He₂³⁺ at a bond length of 4, lowest πg state: from a local energy fitted at a few configurations to a proof

An electron moves around two fixed nuclei on the z axis: A, of charge 2, at z = −2, and B, of charge 2, at z = 2. Its distances are a from A and b from B. E is the lowest level with angular momentum 1 about the z axis that is odd in z. In atomic units, without the constant Coulomb energy between A and B,
  H = −∇²/2 + V, with V = −2/a − 2/b.
A large variational calculation gives E ≈ −0.877566 (computed), and the continuum for this symmetry starts at 0. The task is to prove a lower bound without a basis set.

Use the prolate spheroidal coordinates λ = (a + b)/4 and μ = (a − b)/4, and let p = λ² − μ², so that λ ≥ 1, −1 ≤ μ ≤ 1 and V = −2λ/p. The lowest state is unique and has no nodes beyond those that its symmetry forces, so it is χ times a function of λ and μ that is even in μ, where χ = (x + iy)z. As ∇²χ = 0, ∇²(χf) = χΔf, where Δf = ∇²f + 2∇χ·∇f/χ. Then
  |∇λ|² = (λ² − 1)/(4p), |∇μ|² = (1 − μ²)/(4p), ∇λ·∇μ = 0, Δλ = 3λ/(2p) − 1/(2λp), Δμ = 1/(2μp) − 3μ/(2p).

The local energy of φ = χ exp(−S) is
  W = Hφ/φ = V + ΔS/2 − |∇S|²/2.
For any state ψ of this form, integration by parts gives ⟨ψ|H − W|ψ⟩ = ∫|∇ψ − ψ∇φ/φ|²/2 ≥ 0, so E ≥ inf W (Barta's inequality). Here S must be finite inside the region. It may have cusps, but no kink across a surface, which would add a delta function to W. It is easy to choose the coefficients that maximize the lowest W on a sample of configurations, but that proves nothing, since the optimum tends to push W down wherever it is not sampled. So minimize W numerically to find a counterexample, a simple configuration where W is lower, add it to the sample, and optimize again. The coefficients are rounded one at a time, optimizing the rest again. Rounding can lower W a little. The final bound is a round number just below inf W, and its gap to E comes from the printed numbers. Where W can diverge, the constraint is that its leading coefficient is not negative. Limits are for ε → 0⁺.

Take S = αλ + βμ² + γ ln(λ) + δμ⁴, for which
  W = −γ(λ² − 1)/(8λ²p) − γ/(4λ²p) − α/(4λp) + β(1 − μ²)/(4p) + (2β + 3γ)/(4p) + (3α − 8)λ/(4p) + 3δμ²(1 − μ²)/(2p) + (2δ − 3β)μ²/(2p) − 3δμ⁴/p − (γ/λ + α)²(λ² − 1)/(8p) − (1 − μ²)(2βμ + 4δμ³)²/(8p).
The last three terms of S were picked by scanning about 19 simple ones, with constants sized from the variational wave function. That scan already optimized S over all configurations, and proved E ≥ −0.8807 with
  S = 2.474λ − 0.532μ² + 0.57 ln(λ) + 0.027μ⁴.
Here the coefficients are found again from a sample, and the known optimum's gap to E sets how finely to round, and when to stop.

Begin with a sample of typical configurations, drawn at random from the variational wave function and moved to the nearest points of a coarse grid:
  λ = 2, μ = 1 (on the axis, 2.0 from B): W = −α²/8 − αγ/8 − γ²/32 + 11α/24 − β/3 + 19γ/96 − 2δ/3 − 4/3
  λ = 1.5, μ = 1 (on the axis, 1.0 from B): W = −α²/8 − αγ/6 − γ²/18 + 23α/30 − 4β/5 + 41γ/90 − 8δ/5 − 12/5
  λ = 1.5, μ = 0.5 (2.0 from B): W = −5α²/64 − 5αγ/48 − 3β²/64 − 3βδ/64 − 5γ²/144 − 3δ²/256 + 23α/48 + 5β/32 + 41γ/144 + 11δ/64 − 3/2
  λ = 2, μ = 0.5 (3.0 from B): W = −α²/10 − αγ/10 − β²/40 − βδ/40 − γ²/40 − δ²/160 + 11α/30 + β/12 + 19γ/120 + 11δ/120 − 16/15
  λ = 1.25, μ = 0.5 (1.5 from B): W = −3α²/56 − 3αγ/35 − β²/14 − βδ/14 − 6γ²/175 − δ²/56 + 59α/105 + 5β/21 + 218γ/525 + 11δ/42 − 40/21

Round 1. The best coefficients for the sample are about δ = −1.07, γ = 0.42, β = 1.532 and α = 2.335, and the lowest W in it is then −0.7870. That is above the computed E, so W must be lower somewhere else.
A counterexample is λ = 1, μ = 1 − ε (at B), where
  εW → α/4 − β/2 + γ/4 − δ − 1.
With these coefficients that is −0.0073, so W → −∞. Add it to the sample.

Round 2. The best coefficients for the sample are about δ = −1.08, γ = 0.42, β = 1.538 and α = 2.337, and the lowest W in it is then −0.7878. That is above the computed E, so W must be lower somewhere else.
A counterexample is λ = 1, μ = 0.996 (between A and B, 0.0080 from B), where
  W ≈ −250.501 + 62.6253α − 123.501β + 62.6253γ − 244.037δ − (0.704278β + 1.39731δ)².
With these coefficients that is −4.41. Add it to the sample.

Round 3. The best coefficients for the sample are about δ = −1.1, γ = 0.42, β = 1.55 and α = 2.3412, and the lowest W in it is then −0.7893. That is above the computed E, so W must be lower somewhere else.
A counterexample is λ = 1, μ = 0.96 (between A and B, 0.080 from B), where
  W ≈ −25.51 + 6.3776α − 11.005β + 6.3776γ − 19.363δ − (0.67882β + 1.2512δ)².
With these coefficients that is −3.76. Add it to the sample.

Round 4. The best coefficients for the sample are about δ = −1.2, γ = 0.44, β = 1.472 and α = 2.3706, and the lowest W in it is then −0.8052. That is above the computed E, so W must be lower somewhere else.
A counterexample is λ = 1, μ = 0.9 (between A and B, 0.20 from B), where
  W ≈ −10.53 + 2.632α − 3.513β + 2.632γ − 4.881δ − (0.6364β + 1.031δ)².
With these coefficients that is −2.53. Add it to the sample.

Round 5. The best coefficients for the sample are about δ = −0.82, γ = 1.9, β = 1.011 and α = 1.628, and the lowest W in it is then −0.8335. That is above the computed E, so W must be lower somewhere else.
A counterexample is λ = 1.1, μ = 0.8 (0.60 from B), where
  W ≈ −3.8596 + 1.0486α − 0.64912β + 0.91525γ − 0.42667δ − (0.2146α + 0.19509γ)² − (0.44956β + 0.57544δ)².
With these coefficients that is −1.239. Add it to the sample.

Round 6. The best coefficients for the sample are about δ = −0.44, γ = 1.985, β = 0.2918 and α = 1.669, and the lowest W in it is then −0.8649. That is above the computed E, so W must be lower somewhere else.
A counterexample is λ = 1.4, μ = 0.8 (1.2 from B), where
  W ≈ −2.121 + 0.6602α − 0.2803β + 0.4252γ − 0.1842δ − (0.3015α + 0.2154γ)² − (0.2954β + 0.3781δ)².
With these coefficients that is −1.049. Add it to the sample.

Round 7. The best coefficients for the sample are about δ = 0.022, γ = 0.57, β = −0.523 and α = 2.4754, and the lowest W in it is then −0.8789.
A counterexample is λ = 1, μ = 0.8 (between A and B, 0.40 from B), where
  W ≈ −5.56 + 1.39α − 1.03β + 1.39γ − 0.676δ − (0.566β + 0.724δ)².
With these coefficients that is −0.8815. Add it to the sample.

Round 8. The best coefficients for the sample are about δ = 0.022, γ = 0.574, β = −0.523 and α = 2.4733, and the lowest W in it is then −0.8790.
A counterexample is λ = 1.7, μ = 0.8 (1.8 from B), where
  W ≈ −1.5111 + 0.50131α − 0.16444β + 0.25855γ − 0.10809δ − (0.32404α + 0.19061γ)² − (0.22627β + 0.28963δ)².
With these coefficients that is −0.8814. Add it to the sample.

Round 9. The best coefficients for the sample are about δ = 0.028, γ = 0.558, β = −0.5354 and α = 2.484, and the lowest W in it is then −0.8798.
A counterexample is λ = 1, μ = 0.5 (between A and B, 1.0 from B), where
  W = −β²/8 − βδ/8 − δ²/32 + 2α/3 + 5β/12 + 2γ/3 + 11δ/24 − 8/3.
With these coefficients that is −0.8829. Add it to the sample.

Round 10. The best coefficients for the sample are about δ = 0.0305, γ = 0.567, β = −0.538 and α = 2.4795, and the lowest W in it is then −0.8800.
A counterexample is λ = 1.7, μ = 1 (on the axis, 1.4 from B), where
  W ≈ −1.79894 + 0.596794α − 0.529101β + 0.307803γ − 1.0582δ − (0.353553α + 0.207973γ)².
With these coefficients that is −0.8814. Add it to the sample.

Round 11. The best coefficients for the sample are about δ = 0.028, γ = 0.57, β = −0.5354 and α = 2.4762, and the lowest W in it is then −0.8801.
A counterexample is λ = 1.7, μ = 0.5 (2.4 from B), where
  W ≈ −1.28788 + 0.42725α + 0.118371β + 0.220359γ + 0.130208δ − (0.299147α + 0.175969γ)² − (0.188445β + 0.0942223δ)².
With these coefficients that is −0.8811. Add it to the sample.

Round 12. The best coefficients for the sample are about δ = 0.026, γ = 0.57, β = −0.5304 and α = 2.474, and the lowest W in it is then −0.8804.
No configuration is much lower now. With S = 2.474λ − 0.5304μ² + 0.57 ln(λ) + 0.026μ⁴, the inequality W ≥ −0.8808, with its denominators cleared, was verified rigorously for all configurations by Bernstein subdivision. That proves E ≥ −0.8808, which leaves a gap of 0.0032 to the computed E. This bound is worse than the −0.8807 that the scan had already proved. Without rounding, the lowest W in the sample could reach −0.8804 (computed). So no coefficients can give more than about that, and the rest of the gap needs more terms.